The 1sσ level of NeN¹⁶⁺ at R = 0.1 bohr

An electron in ℝ³ has H = −½Δ − 10/r_A − 7/r_B in atomic units, with A and B fixed 0.1 apart. In ξ = (r_A+r_B)/0.1 and η = (r_B−r_A)/0.1, 1sσ has axial angular momentum m = 0, no node in ξ and no node in η. We enclose the 1sσ eigenvalue E.

Bounds are rounded outwards (lower ones down, upper ones up). Gaps and percentages come from the printed numbers, unless stated otherwise.

At R = 0 the level is the 1s state of charge 17, at −289/2. At large R, 1sσ becomes A's n = 1 parabolic state with n₁ = 0, n₂ = 0, at −50.

With E = −200p², 2r_Ar_B(H−E) splits into
X = −∂(ξ²−1)∂ + p²(ξ²−1) − 1.7ξ on ξ > 1 and Y = −∂(1−η²)∂ + p²(1−η²) − 0.3η on |η| < 1.
Let α be X's lowest eigenvalue, and β Y's lowest. Both grow with p, and they cancel at the p of 1sσ. So any p and λ with α ≥ λ ≥ −β prove E ≥ −200p², and the reverse inequalities prove the reverse.

For a lower bound take p = 0.75 and λ = −0.35, and put ν = 1.7/2p = 17/15 and x = 1.5(ξ−1). Expand in Laguerre functions, f = e^(−x/2) Σ cₖLₖ(x). X is the diagonal 3(k+1/2) − ν(ν−1) − 1.7, plus D†D with D = x d/dx + x/2 − 2/15. D†D is a sum of squares that link neighbouring k. Dropping the squares that reach k ≥ 2 can only lower X + 0.35. It leaves a diagonal tail ≥ 5.99 and this form, exact in the proof and rounded here:
−0.001111c₀² + 2.999c₁² + (0.1333c₀ + c₁)².
Gaussian elimination, here and below on the exact form, gives the pivots 0.0167 (c₀), 2.93 (c₁). Each negative one counts an eigenvalue under λ, and with no negative pivot, α ≥ −0.35.

On series Σ (2l+1)uₗPₗ(η) of Legendre polynomials, Y − 0.35 has the form Σ [(2l+1)(l²+l−0.65)uₗ² + 0.3(l+1)(uₗ−uₗ₊₁)² + 0.5625(l+1)(l+2)(uₗ−uₗ₊₂)²/(2l+3)]. Dropping the squares that reach l ≥ 4 leaves a tail ≥ 19.35 and this symmetric 4×4 band matrix:
l | diagonal | to l+1 | to l+2 | pivot
0 | 0.025 | −0.3 | −0.375 | 0.0250
1 | 5.625 | −0.6 | −0.675 | 2.03
2 | 28.63 | −0.9 | – | 10.2
3 | 81.03 | – | – | 80.1
With no negative pivot, β ≥ 0.35 and E ≥ −200(0.75)² ≥ −112.5.

For an upper bound keep every square, but set the coefficients with k ≥ 2 or l ≥ 4 to zero, which can only raise α and β. At p = 0.745, λ = −0.35 and ν = 170/149, X + 0.35 gives
−0.02080c₀² + 2.959c₁² + (0.1409c₀ + c₁)² + (−0.8591c₁)²,
which is about −0.00095 at (c₀, c₁) = (1, 0), so α < −0.35. Y − 0.35 gives Σ [(2l+1)(l²+l−0.65)uₗ² + 0.3(l+1)(uₗ−uₗ₊₁)² + 0.555025(l+1)(l+2)(uₗ−uₗ₊₂)²/(2l+3)], which is about −0.44 at (u₀, u₁, u₂, u₃) = (50, 3, 1, 0). So β < 0.35 and E < −111.0.

Keeping N Laguerre and L Legendre terms, and tuning p, gives these bounds on E. The spreads are the distances between the two bounds on α, and on β, at the true p.
N | L | α spread | β spread | lower | upper | gap/(−E) | time
0 | 0 | – | – | −182 | none | – | 5 ms
2 | 2 | 0.0008 | 0.4 | −147 | −111 | 32% | 7 ms
2 | 4 | 0.0008 | 0.0002 | −111.500 | −111.438 | 0.056% | 6 ms
3 | 6 | 7×10⁻⁵ | 9×10⁻⁹ | −111.4563 | −111.4513 | 0.0045% | 7 ms
4 | 6 | 1×10⁻⁵ | 9×10⁻⁹ | −111.45343 | −111.45271 | 0.00065% | 6 ms
5 | 6 | 2×10⁻⁶ | 9×10⁻⁹ | −111.45305 | −111.45291 | 0.00013% | 6 ms
6 | 6 | 5×10⁻⁷ | 9×10⁻⁹ | −111.452980 | −111.452950 | 2.7×10⁻⁵% | 8 ms
8 | 6 | 3×10⁻⁸ | 9×10⁻⁹ | −111.4529629 | −111.4529602 | 2.4×10⁻⁶% | 5 ms
The first row, with no squares, solves 2p + 0.85/p − 0.7225/p² = 2. With long cuts but one whole group of squares omitted, the bound is −147 without p²(1−η²) (32% too low), −132 without 0.3(1−η) (18% too low) and −112.37 without D†D (0.82% too low).

Uncertified, the eigenfunctions of X and Y for 1sσ have ⟨ξ⟩ = 1.712, ⟨ξ²⟩ = 3.429, ⟨η⟩ = 0.112 and ⟨η²⟩ = 0.354. So ⟨1/r_A⟩ = 20(1.712 + 0.112)/(3.429 − 0.354) = 11.9, ⟨1/r_B⟩ = 20(1.712 − 0.112)/(3.429 − 0.354) = 10.4. Their unrounded values give ⟨−½Δ⟩ = 80.1 and, by the virial theorem, dE/dR = 314.

Changing the number of η nodes from 0, cuts that reach a gap of 0.01% before rounding give:
level | ξ, η nodes | p | N | L | E
1sσ | 0, 0 | 0.75 | 3 | 5 | [−111.46, −111.45]
2pσ | 0, 1 | 0.44 | 3 | 4 | [−39.442, −39.438]
3dσ | 0, 2 | 0.28 | 3 | 5 | [−16.204, −16.203]
4fσ | 0, 3 | 0.21 | 4 | 6 | [−9.0515, −9.0514]
5gσ | 0, 4 | 0.17 | 5 | 7 | [−5.7847, −5.7846]